Frustrating spins 1/2 on a triply bridged pair of tetrahedra

All 8 sites have spin s = 1/2. H = Σ J Sᵢ·Sⱼ over 15 bonds:
J = 2 on 1–2, 1–3, 1–4, 5–8, 6–8, 7–8
J = −1 on 2–7, 3–6, 4–5
J = x on 2–3, 2–4, 3–4, 5–6, 5–7, 6–7
As x rises from 0, bound the first point x* at which the ground state's total spin changes.

Bounds are rounded outwards (lower ones down, upper ones up), and the intercepts and slopes of the states' lines are rounded up. Percentages come from the printed bounds.

Write H = A + xB. For x ≤ 0, Lieb–Mattis applies to the sublattices {1,8} and {2…7}, of spins 2×1/2 = 1 and 6×1/2 = 3, so S = 2. Let E be the lowest energy with S = 2, and F that of the other 4 sectors. Certified diagonalization (<0.1 s) gives, at x = 0:
S | multiplets | energy ≥ | slope ⟨B⟩ ≤
0 | 14 | −4.433 | 0.731
1 | 28 | −4.560 | 1.457
2 | 20 | −5.564 | 1.500
3 | 7 | −1.751 | 1.501
4 | 1 | 2.249 | 1.501

Split B into solvable pieces, with S(…) summing spins:
  0.5 S(2,3,4)² ≥ 0.5×(1/2)×(3/2) = 0.375; likewise S(5,6,7)²
Subtract the squares' s(s+1) terms, 3×0.75 = 2.25. So B ≥ 2×0.375 − 2.25 = −1.5. By Weyl, F ≥ −4.56 − 1.5x while E's state at x = 0 gives E ≤ −5.563 + 1.5x, so x* ≥ 1.003/3 ≥ 0.334.

E and F are concave, so they lie above their chords and below their states' lines ⟨A⟩ + x⟨B⟩. The spin holds while one of E's lines is under F's chords, and has changed once one of F's lines is under E's chords. A coarse scan first finds the spin changed at x = 1, so start there.
x = 1: E ≥ −4.065 with line −5.562 + 1.498x, and F ≥ −4.86 (S = 0) with line −3.648 − 1.211x.
  −5.562 + 1.498x minus F's chord is −1.002 at 0 and 0.796 at 1, so x* ≥ 1×1.002/1.798 ≥ 0.55.
  −3.648 − 1.211x minus E's chord is 1.916 at 0 and −0.794 at 1, so x* ≤ 1×1.916/2.71 ≤ 0.71.
x = 0.6: E ≥ −4.664 with line −5.563 + 1.499x, and F ≥ −4.466 (S = 1) with line −4.458 − 0.011x.
  [0, 0.6] is safe: at worst, at 0.6, −4.663 < −4.466.
  −5.563 + 1.499x minus F's chord is −0.1976 at 0.6 and 0.796 at 1, so x* ≥ 0.6 + 0.4×0.1976/0.9936 ≥ 0.679.
  −3.648 − 1.211x minus E's chord is 0.2894 at 0.6 and −0.794 at 1, so x* ≤ 0.6 + 0.4×0.2894/1.0834 ≤ 0.707.
x = 0.72: E ≥ −4.484 with line −5.563 + 1.4988x, and F ≥ −4.5517 (S = 0) with line −3.8627 − 0.9567x.
  −5.563 + 1.4988x minus F's chord is −0.19772 at 0.6 and 0.067836 at 0.72, so x* ≥ 0.6 + 0.12×0.19772/0.265556 ≥ 0.6893.
  −3.8627 − 0.9567x minus E's chord is 0.22728 at 0.6 and −0.067524 at 0.72, so x* ≤ 0.6 + 0.12×0.22728/0.294804 ≤ 0.6926.
x = 0.69: E ≥ −4.529 with line −5.563 + 1.4988x, and F ≥ −4.5236 (S = 0) with line −3.8919 − 0.9153x.
  [0.6, 0.69] is safe: at worst, at 0.69, −4.528 < −4.524.
  −5.563 + 1.4988x minus F's chord is −0.005228 at 0.69 and 0.067836 at 0.72, so x* ≥ 0.69 + 0.03×0.005228/0.073064 ≥ 0.6921.
  −3.8919 − 0.9153x minus E's chord is 0.005543 at 0.69 and −0.066916 at 0.72, so x* ≤ 0.69 + 0.03×0.005543/0.072459 ≤ 0.6923.

So 0.6921 ≤ x* ≤ 0.6923. The width is 0.029% of the lower end, and Weyl's bound reached 48% of that end. To first order in x, S = 0 would cross at (−4.433 + 5.564)/(1.5 − 0.731) ≈ 1.47. Classical spins start to cant near 0.667. Further diagonalization finds a ground state with S = 0 at x = 0.694, 1, 1.5, 2, 3, 5 and 10.